The first gap of a non-separable two-dimensional optical lattice, without searching the zone

An atom in the infinite continuum has H = −(∂x² + 2∂y²) + V, of period 2π in each coordinate, with

V = −2 C₁ − 2.5 C₂ − 0.6 C₃ + 0.6 C₄
C₁ = cos x
C₂ = cos y
C₃ = cos 2x
C₄ = cos x cos y

All quantities are dimensionless, and Eₙ(k) is the nth Bloch level. Bound Δ = min E₂(k) − max E₁(k).

Bounds are rounded outwards (lower ones down, upper ones up). Percentages and bounds on Δ come from the printed numbers.

First compare with separable potentials. For factors in [−1, 1], a product falls short of 1 by at most the sum of their shortfalls, and is at most the mean of their squares. Both bounds are exact at the origin:

−1 + cos x + cos y ≤ C₄ ≤ 1/2 + (1/4) cos 2x + (1/4) cos 2y
V ≥ V₋ = −0.6 − 1.4 cos x − 0.6 cos 2x − 1.9 cos y
V ≤ V₊ = 0.3 − 2 cos x − 0.45 cos 2x − 2.5 cos y + 0.15 cos 2y

Their bands are sums of one-dimensional bands, whose edges are periodic or antiperiodic levels. Leaving out the constants:

axis | V₋: band 1 starts above | V₋: band 2 starts above | V₊: band 1 ends below
x | −0.827 | 0.790 | −1.229
y | −0.697 | 1.172 | −1.003

So E₁ ≤ 0.3 − 1.229 − 1.003 = −1.932 and, exciting along x, E₂ ≥ −0.6 + 0.79 − 0.697 = −0.507. That proves Δ ≥ 1.425.

Next put walls at x, y = ±π. Every Bloch state is allowed by free (Neumann) walls, and every state within hard (Dirichlet) walls obeys any Bloch condition. So at all k, E₂ is at least the second free level N₂, and E₁ at most the first hard level D₁. The box's states separate by parity. Term by term V ≥ −(2×1 + 2.5×1 + 0.6×1 + 0.6×1) = −5.7, and subdividing the cell proves V ≥ v = −4.51.

The factor cosⁿ(x/2) vanishes on the walls, and has ⟨−∂x²⟩ = n²/(8n − 4) and ⟨cos hx⟩ = n!²/[(n − h)!(n + h)!]. The product with n = 4 and 2 has kinetic energy 4/7 + 2/3, and ⟨C₁⟩ = 4/5, ⟨C₂⟩ = 2/3, ⟨C₃⟩ = 2/5 and ⟨C₄⟩ = 8/15. So D₁ ≤ −1.948, which with the bound from V₋ gives Δ ≥ 1.441.

N₂ is the least of the second all-even free level and the other parities' lowest ones.

In large bases of sines and cosines, Ritz's method and a Schur complement, with V ≥ −4.51 on the omitted functions, give:

walls | first function | its energy | lowest level | second level
free | 1 | 0 | [−2.070, −2.069] | [0.378, 0.379]
free | sin(y/2) | 1.75 | [−0.104, −0.103] | –
free | sin(x/2) | 1.25 | [−0.27447, −0.27446] | –
free | sin(x/2) sin(y/2) | 3.15 | [2.013, 2.014] | –
hard | cos(x/2) cos(y/2) | −1.35 | [−2.00369, −2.00368] | –

So N₂ ≥ −0.27447, from the sin(x/2) level, D₁ ≤ −2.00368, and Δ ≥ 1.72921. Conversely, E₂ ≤ −0.27446 at k = (1/2, 0) and E₁ ≥ −2.00369 at (1/2, 1/2), so Δ ≤ 1.72923. Reflected in the walls, a box's states are Bloch states, and here the walls lose nothing within the precision. Smaller bases, with at least one function for each level, fall short of that upper bound on Δ as follows.

kinetic energy up to | free functions | N₂ ≥ | D₁ ≤ | Δ ≥ | relative shortfall | time
1 | 5 | −3.56 | −1.34 | −2.22 | 228% | 27 ms
2.5 | 9 | −1.94 | −1.34 | −0.60 | 135% | 46 ms
5 | 16 | −0.61 | −1.92 | 1.31 | 24% | 17 ms
10 | 28 | −0.279 | −1.996 | 1.717 | 0.71% | 17 ms
20 | 51 | −0.27450 | −2.00362 | 1.72912 | 0.0064% | 23 ms

Moving one pair of walls to 0 and 2π gives N₂ ≥ −2.064 and D₁ ≤ −0.235 for x; N₂ ≥ −2.01 and D₁ ≤ −0.1 for y. Each of these fails to separate the bands.